Replacing the long-range repulsion in 1,8-naphthoquinodimethane by a short-range lower bound

The molecule is C₁₂H₁₀, with the SMILES [CH2]c1cccc2cccc([CH2])c12. Its 12 carbons, numbered in that order, have one π orbital each, and the 13 bonds are 1–2–…–11, 2–12, 6–12 and 10–12. The Hamiltonian is H = −t Σ hᵢⱼ + U Σ nᵢ↑nᵢ↓ + Σ Vᵢⱼ(nᵢ − 1)(nⱼ − 1), where hᵢⱼ = Σσ (c†ᵢσ cⱼσ + h.c.) hops along a bond. Here t = 2.4 eV and U = 11.26 eV. The geometry is idealized as flat, with bonds of 1.4 Å, regular rings and radial bonds from the rings. The last sum has each pair of atoms once. At r Å apart, Vᵢⱼ is Ohno's form U/√(1 + (Ur/14.4)²) rounded to 0.01 eV, which at the shortest distances gives 7.59 eV at 1.40 Å, 5.25 eV at 2.425 Å and 4.68 eV at 2.80 Å.

E₀ is the lowest energy of this finite Pariser–Parr–Pople model with 12 π electrons. How much of the repulsion can a short-range model keep, while staying below it as an operator?

Bounds are rounded outwards (lower ones down, upper ones up), and the uniform repulsion W is rounded down. Errors come from the printed numbers.

Up to one-body terms the repulsion is ½Σᵢⱼ Vᵢⱼnᵢnⱼ, with Vᵢᵢ = U. Some of its rows are:
atom 1: 11.26, 7.59, 5.25, 3.67, 3.28, 3.67, 2.87, 2.77, 3.28, 4.68, 5.25, 5.25
atom 2: 7.59, 11.26, 7.59, 5.25, 4.68, 5.25, 3.67, 3.28, 3.67, 5.25, 4.68, 7.59
atom 3: 5.25, 7.59, 11.26, 7.59, 5.25, 4.68, 3.28, 2.77, 2.87, 3.67, 3.28, 5.25
atom 4: 3.67, 5.25, 7.59, 11.26, 7.59, 5.25, 3.67, 2.87, 2.77, 3.28, 2.77, 4.68
atom 5: 3.28, 4.68, 5.25, 7.59, 11.26, 7.59, 5.25, 3.67, 3.28, 3.67, 2.87, 5.25
atom 6: 3.67, 5.25, 4.68, 5.25, 7.59, 11.26, 7.59, 5.25, 4.68, 5.25, 3.67, 7.59

Put xᵢ = nᵢ − 1, so that Σxᵢ = 0; all eigenvalues below are on such neutral vectors. If V − W is positive semidefinite on them, dropping ½x·(V − W)x can only lower the energy. This is Onsager's argument, and it leaves the repulsion W and a one-body potential. The simpler model's ground state, tried in the full H, also gives an upper bound. A uniform on-site W can be as large as V's least eigenvalue, 1.575 eV, whose charge pattern is (0.08, −0.36, 0.21, −0.19, 0.22, −0.44, 0.22, −0.19, 0.21, −0.36, 0.08, 0.52). With W = 1.57 eV, the dropped term's mean in H's numerical ground state is spread over V's eigenvectors as follows.

eigenvalue v | ⟨x²⟩ along it | ½(v − 1.57)⟨x²⟩
1.575 | 0.7992 | 0.002
2.121 | 0.6859 | 0.189
2.402 | 0.5752 | 0.239
2.908 | 0.5192 | 0.347
2.959 | 0.5378 | 0.374
4.450 | 0.3174 | 0.457
6.011 | 0.2993 | 0.665
7.780 | 0.1790 | 0.556
7.880 | 0.2377 | 0.750
14.663 | 0.1221 | 0.799
17.550 | 0.0730 | 0.583

A small semidefinite program then chooses, for each of three ranges, a W that is positive semidefinite on neutral vectors and makes that mean nearly least, and V − W ⪰ 0 is checked exactly after rounding. The table has one entry of each symmetry class where some W isn't 0.

atom or pair | V | W on-site | W up to one bond | W up to two bonds
1 | 11.26 | 4.39 | 4.59 | 5.56
2 | 11.26 | 0.56 | 4.00 | 5.25
3 | 11.26 | 3.26 | 3.89 | 7.26
4 | 11.26 | 0.72 | 5.06 | 6.13
5 | 11.26 | 3.49 | 4.68 | 6.12
6 | 11.26 | 0.06 | 3.25 | 4.39
12 | 11.26 | 2.10 | 4.46 | 5.63
1–2 | 7.59 | 0 | 1.44 | 2.25
2–3 | 7.59 | 0 | 1.04 | 2.73
2–12 | 7.59 | 0 | 1.30 | 2.26
3–4 | 7.59 | 0 | 1.38 | 3.25
4–5 | 7.59 | 0 | 1.91 | 2.64
5–6 | 7.59 | 0 | 0.95 | 1.87
6–12 | 7.59 | 0 | 1.22 | 1.76
1–3 | 5.25 | 0 | 0 | 1.34
1–12 | 5.25 | 0 | 0 | 0.64
2–4 | 5.25 | 0 | 0 | 0.25
2–6 | 5.25 | 0 | 0 | 0.20
2–10 | 5.25 | 0 | 0 | 0.57
3–5 | 5.25 | 0 | 0 | 1.08
3–12 | 5.25 | 0 | 0 | 0.73
4–6 | 5.25 | 0 | 0 | −0.04
5–7 | 5.25 | 0 | 0 | 0.98
5–12 | 5.25 | 0 | 0 | 0.38

Each interacting model's energy is certified by Barta's inequality in Lieb's cone of spin-reflection-positive states, in about 11 s. The best determinant found, with Sᶻ = 1, gives −25.274 eV, which is 1.313 eV above the last row's upper bound. Errors are measured from that bound, as shares of this correlation energy.

W | largest eigenvalue of V − W | dropped term's mean in H's state | Σ⟨nᵢ↑nᵢ↓⟩ in the simpler model | E₀ ≥ | E₀ ≤ | lower bound's error
none (Hartree) | 17.55 | 8.373 | degenerate | −36.635 | – | 765%
uniform on-site | 15.98 | 4.961 | 2.56 | −32.411 | −25.476 | 444%
on-site | 15.54 | 4.021 | 2.43 | −31.245 | −25.766 | 355%
up to one bond | 10.79 | 1.825 | 2.32 | −28.582 | −26.381 | 152%
up to two bonds | 6.14 | 0.779 | 2.24 | −27.421 | −26.524 | 64%
all of V | 0.00 | 0.000 | 2.17 | −26.588 | −26.587 | –

Cutting V off in the fluctuations x, while keeping the one-body potential, isn't safe. Taking U alone or U and the bonds' Vᵢⱼ as W leaves least eigenvalues of −9.69 and −11.69 eV in V − W, and gives energies of about −15.324 and −36.540 eV, the first of which is above E₀.